Raising a lower bound with dressed operators: 7 electrons in 5 orbitals of CH₃O···F···SiH₃ with F 1.64 Å from O and 2.09 Å from Si

The reacting complex CH₃O···F···SiH₃, with F 1.64 Å from O and 2.09 Å from Si, in a straight line. Its heavy atoms lie in the xy plane. We keep 7 electrons in 5 localized ROHF/6-31G* orbitals of the doublet, and freeze the other 36. Filled in the mean field: 1 = σ(F–Si), 2 = p(F), 3 = pz(F). Half filled: 4 = p(O). Empty: 5 = σ*(F–Si).

Let a_p and b_p remove an up and a down electron from orbital p, and E_pq = a_p†a_q + b_p†b_q. Then H = Σ h_pq E_pq + ½ Σ (pq|rs) (E_pq E_rs − δ_qr E_ps) is defined by these rounded integrals, with h_pq = h_qp and (pq|rs) = (qp|rs) = (rs|pq). Any others are set to zero. That can drop small repulsion integrals, apart from their mean field, which we add to h. With that and the rounding, this H is only a model of the active space. Energies are in millihartree.
h11 = −4370, h22 = −4677, h33 = −4683, h44 = −2479, h55 = −2348, h12 = 5, h14 = 235, h15 = −958, h24 = −34, h25 = −12, h45 = 179
(11|11) = 700, (11|22) = 692, (11|33) = 693, (11|44) = 356, (11|55) = 422, (22|22) = 875, (22|33) = 791, (22|44) = 347, (22|55) = 398, (33|33) = 879, (33|44) = 347, (33|55) = 399, (44|44) = 712, (44|55) = 228, (55|55) = 381
(12|12) = 37, (13|13) = 38, (14|14) = 52, (15|15) = 107, (23|23) = 43, (24|24) = 6, (25|25) = 12, (34|34) = 6, (35|35) = 12, (45|45) = 29
(11|14) = −70, (11|15) = 164, (11|24) = 6, (11|25) = 2, (11|45) = −26, (22|14) = −70, (22|15) = 194, (22|24) = 9, (22|25) = 3, (22|45) = −36, (33|14) = −70, (33|15) = 195, (33|24) = 8, (33|25) = 2, (33|45) = −36, (44|12) = −3, (44|14) = 107, (44|15) = 40, (44|24) = −4, (44|25) = 2, (44|45) = −97, (55|14) = −51, (55|15) = 31, (55|24) = 3, (55|45) = 19
(12|24) = −4, (12|25) = 17, (13|34) = −4, (13|35) = 17, (14|15) = −19, (14|24) = −3, (14|45) = −23, (15|24) = 3, (15|45) = −28

E₀ is the lowest energy of this finite-basis H for 7 electrons with total spin 1/2. ⟨H⟩ is linear in the moments γ_pq = ⟨E_pq⟩ and Γ(pq|rs) = ⟨E_pq E_rs⟩ − δ_qr γ_ps, the spin-free one- and two-electron reduced density matrices (RDMs). As H is real, we can take the state to be real, with γ_pq = γ_qp and Γ(pq|rs) = Γ(rs|pq) = Γ(qp|sr). Minimizing ⟨H⟩ over all values of the moments that meet a chosen set of necessary conditions is a semidefinite program, and gives a lower bound (the variational 2-RDM method, or bootstrap).

Our operators are the excitations E_pq, the triplet excitations M_pq = √6 b_p†a_q, the singlet pairs S_pq = b_q a_p + b_p a_q, the triplet pairs T_pq = √6 a_q a_p, the hole pairs S† and T†, and c_p = √2 a_p and c†. The square roots only clear fractions. Averaging a state over all directions of its spin leaves γ and Γ unchanged, so we always do so, for trial states too. Then γ and Γ determine the averages of our operators' products. Normal ordering gives
⟨S_pq†S_rs⟩ = Γ(pr|qs) + Γ(ps|qr)
For holes, add 2δ_pq w_rs + 2δ_rs w_pq − δ_ps w_rq − δ_rq w_ps to each Γ(pq|rs), where w = δ − γ.

The N-representability conditions that we impose are:
- Sum rules, two for the number of electrons and one for the total spin: Σ γ_pp = 7, Σ_r Γ(pq|rr) = 6γ_pq and Σ Γ(pq|qp) = −12.
- Box bounds: 0 ≤ γ_pp ≤ 2, 0 ≤ Γ(pp|qq) ≤ 4, and any other γ is within ±1 and Γ within ±2.
- ⟨A†A⟩ ≥ 0 for each single operator A above.
- The square O†O has ⟨O†O⟩ ≥ 0 for every real combination O of the operators in a chosen basis, so that their moment matrix ⟨A†B⟩ is positive semidefinite. It has a block for each type of operator, and the constant 1 counts as type E. Complete blocks give the P (S, T), Q (S†, T†) and G (E, M) conditions.

This H is small enough to diagonalize, so we do that first. To make a trial state, we take the main kets of the exact lowest state, and optimize and round their amplitudes. This trial state, which we don't normalize, gives an upper bound. In its kets, pq creates the singlet pair a_p†b_q† + a_q†b_p†, pp creates a_p†b_p†, and a lone p creates a_p†.
ψ = 50|11 22 33 4⟩ − 5|22 33 55 4⟩ + 3|14 22 33 5⟩ + 2|11 22 33 5⟩ − 2|22 33 55 1⟩ − |22 33 44 5⟩
Its energy is U ≈ −16994.813, and its correlation energy, counted from its first ket, is 13.8. The orbitals hold 1.97, 2.00, 2.00, 1.00 and 0.03 electrons. By the gap we mean U minus the lower bound, and by a gain or loss a rise or fall of the lower bound. We also solve with complete blocks beforehand, and use that bound and E₀ to judge our progress and decide when to stop.

We start with these operators in the basis:
Complete blocks: E, M, S, T
The bound is then −17000.92.

The solver's cost grows with the size of the moment matrix, so here we add dressed operators: fixed combinations of up to 5 terms, each of which takes only one row. To find candidates, we take the matrix that each block would have if it were complete, as 1 − θ times its value at the minimizer plus θ times its value in ψ. We search it for small submatrices with a negative eigenvalue, and round the lowest eigenvectors of the most promising. There are three ways to use each: imposing only its own square, adding it to the basis as one operator, so that it can mix with the others in its block, and adding each of its terms separately. Each way includes the one before. At each step we try each candidate as one operator, and keep the one that gains most. Afterwards we compare the three ways for the winner and a random sample of the others. Choices are made before rounding, and ties or very near ties are broken arbitrarily. Gains, losses and computed bounds follow from the rounded gaps, so a very small gain or loss shows as zero. Moments, matrix entries, weights and other diagnostics are each rounded from unrounded values, so they can disagree in the last digits, or show as zero when small. Numbers are computed in floating point unless they are called proved. Proved bounds are rounded outwards, and the windows between them come from the printed numbers, as do percentages. By the minimizer we mean the optimal moments, taken near their analytic centre if they aren't unique.

The dual solution is a certificate: it writes ⟨H⟩ as the bound plus nonnegative terms, such as weighted squares. A term's slack is its value in ψ, so the slacks add up to the gap and show where the bound, or ψ, falls short. In a tight certificate, an operator's square can therefore have a large weight only if the operator nearly annihilates ψ. A certificate's split into squares isn't unique, so squares that we quote in different places can come from different splits. If a square averages to −v at the minimizer, forcing it up to zero should raise the bound by about kv²/2, where k is its stiffness. A new operator often gains more than that, since it allows other squares too. One extra solve gives the stiffness of every square: 1/k = gᵀ(∇²Φ)⁻¹g, where g is the gradient of that average with respect to the independent moments, and Φ = −μ Σ log det is the interior-point solver's barrier, summed over the blocks and scalar inequalities, at the central path's point with μ = gap/200.

Step 1. The gap is 6.11. We try 7 candidates, and show 5.
Terms with most slack, taking at most one from each block: the square of E44 + 0.76 E14 − 0.46 E45 − 1.17 + … with weight 181 has 1.8; the square of M14 − 0.97 M15 − 0.33 M55 − 0.13 M24 + … with weight 26 has 1.7.
The minimizer has Γ(22|22) = 1.992 (2.000 in ψ) and Γ(33|33) = 1.992 (2.000 in ψ). For A = S22† and B = S33†,
⟨A†A⟩ = 4 − 4γ22 + 2Γ(22|22) = 0
⟨A†B⟩ = 2Γ(23|23) = −0.008, ⟨B†B⟩ = 4 − 4γ33 + 2Γ(33|33) = 0
So O = A + B has ⟨O†O⟩ = −0.016, against 0 in ψ.
θ | O | ⟨O†O⟩ | in ψ | k | kv²/2 | gain from its square | as one operator | as separate terms
0 | S44† + 0.9 S11† | −0.29 | 0.040 | 67 | 2.8 | 1.96 | 1.96 | 1.99
0.7 | S11† + S44† + 0.5 S22† + 0.5 S33† + 0.1 S55† | −0.58 | 0.008 | 15 | 2.5 | 2.15 | 2.15 | 3.82
0.7 | S11† + 0.9 S44† + 0.1 S55† | −0.32 | 0.006 | 70 | 3.6 | 2.44 | 2.44 | 2.46
0 | S22† + S33† | −0.016 | 0 | 1300 | 0.17 | 0.16 | 0.16 | 0.16
0 | S33† + S44† | −0.15 | 0.013 | 11 | 0.12 | 0.12 | 0.12 | 0.12
We keep S11† + 0.9 S44† + 0.1 S55†. To see why S11† and S55† go together, note that S11†|22 33 55 4⟩ = S55†|11 22 33 4⟩. These kets have amplitudes −5 and 50 in ψ, so they cancel in S11† + 0.1 S55†. Its square averages to 0.0016 in ψ, against 0.041 for S11† alone.

Step 2. The gap is 3.67. We try 11 candidates, and show 4.
Terms with most slack: the square of M15 + 0.23 M55 − 0.23 M14 − 0.16 M45 + … with weight 99 has 0.7; the square of E44 + 0.54 E14 − 0.21 E15 − 0.89 + … with weight 252 has 0.5.
The minimizer has Γ(34|34) = −0.05 (0.00 in ψ; coefficient 6 in ⟨H⟩). For A = S33† and B = S44†,
⟨A†A⟩ = 4 − 4γ33 + 2Γ(33|33) = 0
⟨A†B⟩ = 2Γ(34|34) = −0.09, ⟨B†B⟩ = 4 − 4γ44 + 2Γ(44|44) = 0.03
So O = A + 0.9B has ⟨O†O⟩ = −0.14, against 0.010 in ψ.
θ | O | ⟨O†O⟩ | in ψ | k | kv²/2 | gain from its square | as one operator | as separate terms
0 | S22† + S33† | −0.018 | 0 | 1400 | 0.23 | 0.17 | 0.64 | 0.64
0 | S33† + 0.9 S44† | −0.14 | 0.010 | 18 | 0.18 | 0.14 | 0.22 | 0.59
0 | S15† + 0.3 S11† | −0.0058 | 0.00053 | 28000 | 0.47 | 0.41 | 0.42 | 0.47
0 | T15† + 0.03 T45† | −0.0019 | 0.014 | 8300 | 0.01 | 0.01 | 0.01 | 0.01
We keep S22† + S33†. Since S33† puts an electron into the nearly full pz(F), it nearly annihilates ψ, and its square averages to about 0 there.

Step 3. The gap is 3.03. We try 12 candidates, and show 5.
Slack in each block or other part of the certificate, leaving out any that rounds to zero: single operators 0.20, E 1.00, M 1.32, S 0.43, S† 0.08.
The minimizer has Γ(11|15) = −0.068 (−0.057 in ψ; coefficient 328 in ⟨H⟩) and γ55 = 0.045 (0.032 in ψ). For A = S15† and B = S11†,
⟨A†A⟩ = 2 − γ11 − γ55 + Γ(11|55) + Γ(15|51) = 0
⟨A†B⟩ = −2γ15 + 2Γ(11|15) = −0.017, ⟨B†B⟩ = 4 − 4γ11 + 2Γ(11|11) = 0.056
So O = A + 0.3B has ⟨O†O⟩ = −0.0052, against 0.00053 in ψ.
θ | O | ⟨O†O⟩ | in ψ | k | kv²/2 | gain from its square | as one operator | as separate terms
0 | S15† − 0.04 S55† | −0.0052 | 0.00078 | 42000 | 0.57 | 0.35 | 0.43 | 0.69
0 | S15† + 0.3 S11† | −0.0052 | 0.00053 | 29000 | 0.39 | 0.32 | 0.73 | 0.79
0.7 | S44† − 0.8 S12† − 0.7 S22† − 0.6 S33† + 0.5 S14† | −0.11 | 0.002 | 22 | 0.13 | 0.12 | 0.35 | 0.70
0 | S15† + S33† | −0.018 | 0.0039 | 490 | 0.08 | 0.09 | 0.18 | 0.23
0.7 | T23† + 0.5 T34† + 0.2 T13† + 0.2 T35† | −0.00076 | 0 | 1100 | <0.01 | 0.00 | 0.00 | 0.00
We keep S15† + 0.3 S11†. Since S11† puts an electron into the nearly full σ(F–Si), it nearly annihilates ψ, and its square averages to only 0.041 there.

Step 4. The gap is 2.297. We try 7 candidates, and show 4.
The minimizer has Γ(14|24) = 0.013 (0.000 in ψ; coefficient −6 in ⟨H⟩). For A = S12† and B = S44†,
⟨A†A⟩ = 2 − γ11 − γ22 + Γ(11|22) + Γ(12|21) = 0
⟨A†B⟩ = 2Γ(14|24) = 0.025, ⟨B†B⟩ = 4 − 4γ44 + 2Γ(44|44) = 0.019
So O = A − 0.7B has ⟨O†O⟩ = −0.026, against 0.0061 in ψ.
θ | O | ⟨O†O⟩ | in ψ | k | kv²/2 | gain from its square | as one operator | as separate terms
0.7 | S12† − 0.8 S44† − 0.5 S14† | −0.041 | 0.0006 | 34 | 0.029 | 0.031 | 0.269 | 0.505
0 | S12† − 0.7 S44† | −0.026 | 0.0061 | 42 | 0.014 | 0.017 | 0.244 | 0.361
0 | S44† − 0.8 S12† + 0.5 S14† − 0.5 S22† − 0.5 S33† | −0.071 | 0.0017 | 31 | 0.078 | 0.082 | 0.300 | 0.528
0.7 | S44† − 0.9 S12† + 0.6 S14† − 0.6 S22† − 0.6 S33† | −0.086 | 0.0010 | 24 | 0.089 | 0.094 | 0.285 | 0.528
We keep S44† − 0.8 S12† + 0.5 S14† − 0.5 S22† − 0.5 S33†.

Step 5. The gap is 1.997. We try 8 candidates, and show 6.
Slack by part: E 0.51, M 0.96, S 0.24, S† 0.29.
The minimizer has Γ(25|25) = −0.030 (0.000 in ψ; coefficient 12 in ⟨H⟩). For A = S22† and B = S55†,
⟨A†A⟩ = 4 − 4γ22 + 2Γ(22|22) = 0
⟨A†B⟩ = 2Γ(25|25) = −0.060, ⟨B†B⟩ = 4 − 4γ55 + 2Γ(55|55) = 3.90
So O = A + 0.02B has ⟨O†O⟩ = −0.00084, against 0.0016 in ψ.
θ | O | ⟨O†O⟩ | in ψ | k | kv²/2 | gain from its square | as one operator | as separate terms
0 | S22† + 0.02 S55† | −0.00084 | 0.0016 | 41000 | 0.014 | 0.017 | 0.038 | 0.111
0 | S33† + S44† + 0.9 S14† | −0.0077 | 0.0021 | 8.8 | <0.001 | 0.001 | 0.012 | 0.228
0.7 | S14† + 0.9 S44† − 0.7 S15† + 0.7 S33† − 0.05 S45† | −0.010 | 0.0001 | 23 | 0.001 | 0.002 | 0.035 | 0.454
0.7 | S44† + 0.8 S14† − 0.6 S15† | −0.0052 | 0.00041 | 3500 | 0.047 | 0.142 | 0.187 | 0.348
0 | S44† + 0.9 S14† − 0.8 S15† | −0.0065 | 0.00094 | 2900 | 0.061 | 0.137 | 0.196 | 0.348
0 | S15† + 0.2 S11† | −0.00060 | 0.00085 | 180000 | 0.032 | 0.035 | 0.101 | 0.101
We keep S44† + 0.9 S14† − 0.8 S15†.

With 5 dressed operators, the bound is −16996.614 and the gap is 1.801. We stop here, because the gap meets our target of 1.822. We did try 9 more candidates, which would have gained up to 0.082, but we leave them out. The operators' squares alone would leave a gap of 3.06, and their separate terms (8 operators) would leave 1.607.
For comparison, a greedy search with up to 5 plain operators picks these, with the gap after each: S11† and S44† → 4.12; S15† → 3.44; S33† → 3.02; S55† → 2.449.

Completing every block, which gives all of P, Q and G, would leave a gap of 1.385. Adding the T1 and T2 conditions as well, ⟨O†O + OO†⟩ ≥ 0 for every cubic O, would leave 0.245.

The sum-of-squares certificate for the conditions that we chose, rounded to rational numbers and verified in exact arithmetic, proves E₀ ≥ −16996.614. These are some of its main squares:
weight | operator | slack
209 | E44 + 0.47 E14 − 0.27 E15 − 1.3 + … | 0.17
130 | M15 − 0.19 M14 − 0.14 M45 − 0.1 M51 + … | 0.50
54 | S45 − 0.81 S15 + 0.61 S55 − 0.39 S44 + … | 0.34
34 | S44 + 0.53 S55 + 0.38 S15 − 0.08 S14 + … | 0.07
24 | E15 + 0.51 E22 + 0.38 E14 − 0.46 + … | 0.08
7.4 | E21 + 0.35 E14 − 0.24 E11 + 0.92 + … | 0.01
Note that E44|11 22 33 4⟩ = |11 22 33 4⟩. So this ket of ψ is annihilated by E44 − 1. Its square averages to 0.004 in ψ, against 1.0 for E44 alone.

With the trial state, we have proved −16996.614 ≤ E₀ ≤ −16994.812, a window of 1.802, or 13% of ψ's correlation energy. Our earlier diagonalization gave E₀ ≈ −16995.057, so the lower bound is off by 1.557 and the upper by 0.245.